Certifying the spin gap of 1,4-dihydro-1,4-azaborine in the Hubbard model

The molecule is C₄H₆BN, with the SMILES B1C=CNC=C1. Its six heavy atoms, numbered in that order, have one π orbital each, and the six bonds are 1–2–3–4–5–6 and 1–6. The Hamiltonian is H = −t Σ hᵢⱼ + Σ εᵢnᵢ + U Σ nᵢ↑nᵢ↓, where hᵢⱼ = Σσ (c†ᵢσ cⱼσ + h.c.) hops along a bond. Here t = 1 and U = 6, so energies are in units of t. The site energy εᵢ is 4 on boron 1, −4.5 on nitrogen 4, and 0 elsewhere.

For six π electrons in this finite lattice model, E(S) is the lowest energy with total spin S. Which spin lies lowest, and by how much?

Bounds are rounded outwards (lower ones down, upper ones up, after a tiny safety margin that can shift even round values). Gaps and percentages come from the rounded numbers.

The Hückel levels are −4.924, −1.024, −1, 0.976, 1 and 4.472, so six free electrons close a shell below a gap of 1.976. Atom by atom, the frontier orbitals are (0, 0.50, 0.50, 0, −0.50, −0.50) at −1 and (0.23, 0.35, −0.57, 0.21, −0.57, 0.35) at 0.976.

S | multiplets | free electrons | E(S) ≤ (numerical eigenvector)
0 | 175 | −13.90 | −5.251
1 | 189 | −11.92 | −4.550
2 | 35 | −9.90 | −3.909
3 | 1 | −0.50 | −0.499

The trial states suggest Δ = E(1) − E(0) ≈ 0.701, but a positive lower bound on Δ needs a lower bound on E(1) above −5.251. We minimize ⟨H⟩ over moments for which ⟨A†B⟩ is a positive semidefinite matrix, and verify the dual solution in interval arithmetic. The sector enters as ⟨A†Z⟩ = 0 for Z = Σnᵢ − 6 and the total Sᶻ − S and S⁺, which annihilate a multiplet's top state. Operators that lead to an impossible sector are set to annihilate the state. Moments are averaged over the symmetry (2↔6, 3↔5). Rung 0 draws A and B from 1, cᵢσ, nᵢ, nᵢ↑nᵢ↓, cᵢ↑cᵢ↓ and the spins Sᵢ, and each later rung adds a family, all together with adjoints, spin-rotated images and i ↔ j.

rung | added | moments | seconds | E(0) ≥ | E(1) ≥ | Δ ≥ | Δ ≤
0 | – | 69 and 123 | 0.2 | −9.142 | −7.217 | −1.966 | 4.592
1 | nᵢ↓cᵢ↑ on the 6 atoms | 94 and 173 | 0.2 | −5.809 | −5.199 | 0.052 | 1.259
2 | Sᶻᵢcⱼ↑ + S⁻ᵢcⱼ↓ on the 6 bonds | 173 and 339 | 0.5 | −5.347 | −4.710 | 0.541 | 0.797
3 | Sᶻᵢcₖ↑ + S⁻ᵢcₖ↓ on the 6 pairs i, k two bonds apart | 287 and 611 | 1.4 | −5.307 | −4.677 | 0.574 | 0.757
4 | S⁺ᵢcⱼ↓ on the 6 bonds | 297 and 907 | 4.1 | −5.305 | −4.643 | 0.608 | 0.755
5 | nᵢcⱼ↑ on the 6 bonds | 442 and 1277 | 9.9 | −5.293 | −4.630 | 0.621 | 0.743
6 | c†ᵢσ cⱼσ′ and cᵢσ cⱼσ′ on the 6 bonds | 500 and 1417 | 11 | −5.291 | −4.621 | 0.630 | 0.741
7 | three-site density matrices, ρ ⪰ 0 on the 6 connected triples | 630 and 1687 | 17 | −5.277 | −4.580 | 0.671 | 0.727

Rung 1 is the first to prove Δ > 0, and the last bracket is 8.0% as wide as the expected gap. For the other spins, rung 1 without the condition on S⁺ gives E(S) ≥ −3.929 for all S ≥ 2. So the ground state is a singlet, and these bounds put every other spin at least 0.671 higher. Here the sectors are small enough for verified Cholesky factorizations of H − E. With the numerical eigenvectors they give −5.2519 ≤ E(0) ≤ −5.2518 and −4.5505 ≤ E(1) ≤ −4.5504, so 0.7013 ≤ Δ ≤ 0.7015. The differences of each rung's two lower bounds, 0.610, 0.637, 0.630, 0.662, 0.663, 0.670 and 0.697 from rung 1 on, are only estimates. At rung 7, a rotation-invariant mixture with only ⟨S²⟩ ≥ 2 has 630 moments and gives E(1) ≥ −5.013, a loss of 0.433. Keeping Sᶻ = 1 but dropping the condition on S⁺ gives −4.582, a loss of 0.002.

Some uncertified moments at rung 7, beside the symmetry-averaged trial states', are:

moment | S = 0, optimum | S = 0, trial | S = 1, optimum | S = 1, trial
⟨Sᶻ₁⟩ | 0.000 | 0.000 | 0.030 | 0.025
⟨Sᶻ₂⟩ | 0.000 | 0.000 | 0.232 | 0.231
⟨Sᶻ₃⟩ | 0.000 | 0.000 | 0.240 | 0.245
⟨Sᶻ₄⟩ | 0.000 | 0.000 | 0.028 | 0.022
⟨h₁₂⟩ | 0.610 | 0.585 | 0.505 | 0.482
⟨h₂₃⟩ | 1.133 | 1.141 | 0.595 | 0.570
⟨h₃₄⟩ | 0.576 | 0.551 | 0.465 | 0.432
electrons per orbital at −1.024 | 1.672 | 1.661 | 1.326 | 1.330
electrons per orbital at −1.000 | 1.607 | 1.614 | 1.306 | 1.289
electrons per orbital at 0.976 | 0.327 | 0.338 | 0.688 | 0.700
electrons per orbital at 1.000 | 0.389 | 0.381 | 0.677 | 0.678